Bounds on the spin states of a dimer of σ-bonded four-orbital ions with five electrons

The cluster has eight orbitals and five electrons, with model parameters in eV:
- ions A and B: orbitals σ, a, b and c at ε = 0, with a, b and c raised by 0.5; U = 5, J = 0.8
Each atom has Σ εᵢnᵢ + U Σ nᵢ↑nᵢ↓, plus Kanamori's (U − 5J/2)nᵢnⱼ − 2J Sᵢ·Sⱼ + J(c†ᵢ↑c†ᵢ↓cⱼ↓cⱼ↑ + h.c.) for each pair of its orbitals. The hopping −t Σσ (c†ᵢσ cⱼσ + h.c.) has t = 0.2 for A(σ)–B(σ).

E(S) is this finite model's lowest energy with total spin S, measured from 11.9 eV, the rounded minimum without hopping. Which spin is lowest, and how much of the Hilbert space does a proof need?

Bounds are rounded outwards (lower ones down, upper ones up, after a tiny safety margin that can shift even round values). Unless stated otherwise, differences and percentages come from the printed numbers, and those marked ≤ are rounded up.

Write n(s) for an atom with n electrons and spin s. The atomic multiplets used below are
- A and B: 1(1/2) at 0.5; 2(1) at 3.1 and 3.6; 2(0) at 4.7 and 5.2; 3(3/2) at 8.8; 3(1/2) at 10.954, 11.2, 11.7 and 13.846; 4(1) at 20.157 and 22.043; 4(0) at 21.757 and 23.643

Sort the states of spin S into classes by the multiplet on each atom, merging classes that differ by a symmetry of the bond pattern. If a state's parts have lengths xₖ, then ⟨H⟩ ≥ Σ fₖxₖ² − 2Σ τₖₗxₖxₗ, where fₖ is class k's atomic energy and τₖₗ, for l < k, is the norm of the hopping between two classes. So this comparison matrix's lowest eigenvalue bounds E(S) from below. H also conserves the parity of the electron count in each of {A(σ), B(σ)}, A(a), A(b), A(c), B(a), B(b) and B(c), so each parity sector can have its own matrix, and E(S) is at least the least of their bounds. Numerically a lowest state lies in (even, odd, odd, even, odd, even, even) for S = 1/2 and 5/2 and (even, even, even, odd, odd, odd, even) for S = 3/2. There the matrix has 13 classes for S = 1/2, eight classes for S = 3/2 and one class for S = 5/2.

class | A B | f | τ to earlier rows, S = 1/2 | τ to earlier rows, S = 3/2 | τ to earlier rows, S = 5/2 | x² at the bound, S = 1/2 | true weight
1 | 3(3/2) 2(1) | 0 | – | – | – | 0.993 | 0.993
2 | 3(3/2) 2(0) | 1.6 | no such state | – | no such state | – | –
3 | 3(1/2) 2(1) | 2.4 | – | – | no such state | 0.00001 | 0.00001
4 | 3(1/2) 2(1) | 2.654 | 0.208 to 1, 0.0735 to 3 | 0.164 to 1, 0.127 to 2, 0.147 to 3 | no such state | 0.006 | 0.006
5 | 3(1/2) 2(1) | 3.4 | – | – | no such state | <10⁻⁵ | <10⁻⁵
6 | 3(1/2) 2(0) | 4 | 0.127 to 4 | no such state | no such state | 0.00001 | 0.00001
7 | 3(1/2) 2(0) | 4.254 | 0.221 to 3, 0.127 to 6 | no such state | no such state | <10⁻⁵ | <10⁻⁵
8 | 3(1/2) 2(0) | 5 | – | no such state | no such state | <10⁻⁵ | <10⁻⁵
9 | 3(1/2) 2(1) | 5.546 | 0.100 to 1, 0.0355 to 3, 0.0614 to 6 | 0.0793 to 1, 0.0614 to 2, 0.0709 to 3 | no such state | 0.0003 | 0.0003
10 | 3(1/2) 2(0) | 7.146 | 0.106 to 3, 0.0614 to 6 | no such state | no such state | <10⁻⁵ | <10⁻⁵
11 | 4(1) 1(1/2) | 8.757 | 0.202 to 1, 0.0714 to 3, 0.124 to 6 | 0.160 to 1, 0.124 to 2, 0.143 to 3 | no such state | 0.0005 | 0.0005
12 | 4(0) 1(1/2) | 10.357 | 0.214 to 3, 0.124 to 6 | no such state | no such state | <10⁻⁵ | <10⁻⁵
13 | 4(1) 1(1/2) | 10.643 | 0.112 to 1, 0.0396 to 3, 0.0686 to 6 | 0.0885 to 1, 0.0686 to 2, 0.0792 to 3 | no such state | 0.0001 | 0.0001
14 | 4(0) 1(1/2) | 12.243 | 0.119 to 3, 0.0686 to 6 | no such state | no such state | <10⁻⁵ | <10⁻⁵

With their entries unrounded, the matrices' lowest eigenvalues are at least −0.02387, −0.01507 and −0.00001. Next, keep all states below a cut in f. Alone they give an upper bound. Keeping their coupling to the rest, whose own block is replaced by floors from its comparison matrix, gives a lower bound. For S = 1/2 the cuts keep 42, 210, 576, 764 and 968 of 1008 states. The last row is a verified diagonalization, and the others took 6.8 s in all.

method | E(1/2) | E(3/2) | E(5/2)
classes by charge alone | ≥ −0.0278 | ≥ −0.0267 | ≥ −0.0077
classes by multiplet | ≥ −0.0239 | ≥ −0.0151 | ≥ −0.0001
classes by multiplet and parity | ≥ −0.0239 | ≥ −0.0151 | ≥ −0.0001
cut at 1 eV | [−0.0239, 0.0001] | [−0.0151, 0.0001] | [−0.0001, 0.0001]
cut at 3 eV | [−0.0239, −0.0162] | [−0.0151, −0.0102] | [−0.0001, 0.0001]
cut at 6 eV | [−0.0239, −0.0180] | [−0.0151, −0.0113] | [−0.0001, 0.0001]
cut at 10 eV | [−0.0239, −0.0226] | [−0.0151, −0.0143] | [−0.0001, 0.0001]
cut at 16 eV | [−0.0239, −0.0238] | [−0.0151, −0.0150] | [−0.0001, 0.0001]
all states | [−0.02387, −0.02386] | [−0.01507, −0.01506] | [−0.00001, 0.00001]

For S = 1/2 the multiplet bound in the sector shown is tight to 10⁻⁶ eV before rounding. The ground state is a doublet, and the quartet is 8.79 to 8.81 meV higher. Given its upper bound, the rows down to classes by multiplet already exclude the other spins shown. Successive intervals from S = 1/2 are in the ratio 1 : 1.71, where a Heisenberg coupling gives 1 : 5/3 and pure double exchange gives equal ones.

With every hopping scaled, the bound by multiplet and parity and a numerical eigenvector give these brackets.

factor | E(1/2) | E(3/2) | E(5/2) | width/|E(1/2)|
0.25 | [−0.00150, −0.00149] | [−0.00094, −0.00093] | [−0.00001, 0.00001] | –
0.5 | [−0.00599, −0.00598] | [−0.00375, −0.00374] | [−0.00001, 0.00001] | ≤0.17%
1.5 | [−0.05347, −0.05346] | [−0.03414, −0.03413] | [−0.00001, 0.00001] | ≤0.02%
2 | [−0.09450, −0.09445] | [−0.06129, −0.06128] | [−0.00001, 0.00001] | 0.053%